A Peierls distortion of the Hubbard model with exchange on the chain of linked squares at n = 1

Spin-½ electrons move on an infinite one-dimensional lattice with sites A, B, C, D, E, F, G and L in each cell. Each cell's bonds, with the far end's cell offset in brackets, are of two types:
  α (in squares): A–B, A–C, B–D, C–D, E–F, E–G, F–L, G–L, with t = 1, J = 2
  β (links): D–E, L–A(1), with t = 1.5, J = 4.5
Coordination numbers are 3 for A, D, E and L, and 2 for B, C, F and G.

  H = Σ_bonds [−t T_ij + J S_i·S_j] + Σ_sites (U/2) q_i²,

with T_ij = Σ_σ (c†_iσ c_jσ + h.c.), q_i = n_i − 1 and S_i the spin at i. Here U = 8. There is n = 1 electron per site, and e is the ground-state energy per site. A static distortion multiplies t by 1 + u on A–B, A–C, F–L and G–L, and by 1 − u on B–D, C–D, E–F and E–G, at an elastic cost Ku² per site, with |u| ≤ 1. For which K does the minimum of Φ = e(u) + Ku² provably lie at u ≠ 0, and where?

Bounds on e, Φ and |u| are rounded outwards (lower ones down, upper ones up), and the limits on K down. Gaps come from the printed numbers.

Lower bounds come from Anderson's argument. In a symmetry-averaged state equivalent terms have equal means, so one cell of H has the same mean as any cluster operator h with the same total coefficient for each type of term. That mean is at least the lowest level of h over all particle numbers, or the sum of these if several clusters share h. The equivalent sites are A ~ D ~ E ~ L and B ~ C ~ F ~ G. At u ≠ 0 only the symmetries that keep the distortion count, so some types split. The coefficients are optimized on the sites A0 B0 D0 E0 (I) and F0 G0 L0 A1 (II), and then on D0 E0 F0 G0 L0 A1 B1 C1, there with T_ij and S_i·S_j allowed on further pairs, in 3 s a point. Sites are named by position, so B1 is site B of cell 1. Upper bounds are from matrix-product states of bond dimension up to 56. The gap between the two is given relative to the energy 1.568 that the undistorted trial state gains over uncorrelated sites, filled at random so as to minimize just the on-site terms. These have energy 0.

At u = 0, with sites numbered from 1 as listed, the coefficients on four sites round to
  h on I = −1.62 T_12 − 1.81 T_23 − 0.23 T_34 − 0.61 S_1·S_2 − 0.66 S_2·S_3 − 0.09 S_3·S_4 + 0.55 q_1² + 2.36 q_3² + 18.96 q_2².
  h on II = −4.57(T_13 + T_23)/2 − 2.77 T_34 + 17.27(S_1·S_3 + S_2·S_3)/2 + 9.09 S_3·S_4 + 15.22 q_3² − 2.13 q_4² − 2.96(q_1² + q_2²)/2.
With 0, 1, 2, … electrons the lowest levels are about 21.87, 2.58, 0.19, −0.340, −0.341, −0.340, 0.19, 2.58, 21.87 on I; 10.13, −6.10, −12.968, −12.971, −12.974, −12.971, −12.968, −6.10, 10.13 on II. The proved minima give e ≥ [−0.3410 − 12.9737]/8 ≥ −1.665.

At u = 0.5, the coefficients on four sites round to
  h on I = −2.45 T_12 − 2 T_23 − 1.5 T_34 + 0.08 S_1·S_2 + 8 S_2·S_3 + 4.5 S_3·S_4 − 0.52 q_1² + 16.2 q_2² + 7.22 q_3² + 0.78 q_4².
  h on II = −3.55(T_13 + T_23)/2 − 1.5 T_34 + 7.92(S_1·S_3 + S_2·S_3)/2 + 4.5 S_3·S_4 + 9.59 q_3² − 1.07 q_4² − 0.2(q_1² + q_2²)/2.
The levels are about 23.68, 6.72, −6.72, −8.206, −8.212, −8.206, −6.72, 6.72, 23.68 on I; 8.32, −2.07, −6.32, −6.766, −6.766, −6.766, −6.32, −2.07, 8.32 on II. The proved minima give e ≥ [−8.2118 − 6.7662]/8 ≥ −1.873.

The table's other lower bounds, including all those on 8 sites, come from separate certificates that are not shown. Unless stated otherwise, what follows uses the better lower bound in each row.
u | lower bound, 4 sites | lower bound, 8 sites | upper bound | gap
0 | −1.665 | −1.606 | −1.568 | 2.4%
0.1 | −1.882 | −1.608 | – | –
0.2 | −1.871 | −1.615 | −1.577 | 2.4%
0.3 | −1.866 | −1.626 | −1.589 | 2.4%
0.4 | −1.867 | −1.641 | −1.604 | 2.4%
0.5 | −1.873 | −1.660 | −1.624 | 2.3%
0.6 | −1.884 | −1.684 | −1.648 | 2.3%
0.8 | −1.921 | −1.742 | −1.708 | 2.2%
1 | −1.980 | −1.815 | – | –

The lattice distorts if some trial state has Φ below the lower bound at u = 0:
  u = 0.2: −1.577 is too high
  u = 0.3: −1.589 is too high
  u = 0.4: −1.604 is too high
  u = 0.5: (−1.606 + 1.624)/0.5² proves it for K < 0.072
  u = 0.6: (−1.606 + 1.648)/0.6² proves it for K < 0.116
  u = 0.8: (−1.606 + 1.708)/0.8² proves it for K < 0.159
So u ≠ 0 for every K < 0.159. The bound from four sites would reach K < 0.067. If the trial energy at u = 0 were exact, the limit would be 0.233.

A symmetry reverses u, and e is concave in u since H is linear in it. So between grid points e lies above the chords of the lower bounds. At K = 0.13 the best trial state has Φ ≤ −1.708 + 0.13 × 0.8² ≤ −1.624.
range of u | slope of the chord | Φ is at least | verdict
0 to 0.1 | −0.02 | −1.607 | excluded
0.1 to 0.2 | −0.07 | −1.610 | excluded
0.2 to 0.3 | −0.11 | −1.615 | excluded
0.3 to 0.4 | −0.15 | −1.621 | excluded
0.4 to 0.5 | −0.19 | −1.628 | possible
0.5 to 0.6 | −0.24 | −1.638 | possible
0.6 to 0.8 | −0.29 | −1.659 | possible
0.8 to 1 | −0.365 | −1.685 | possible
Solving for the crossings, and rounding outwards, leaves 0.44 ≤ |u| ≤ 1.

At K = 0.088, u = 0.8 gives Φ ≤ −1.651, which leaves 0.59 ≤ |u| ≤ 1. At K = 0.3, u = 0 gives Φ ≤ −1.568, which leaves |u| ≤ 0.69. At K = 0.8, u = 0 gives Φ ≤ −1.568, which leaves |u| ≤ 0.26.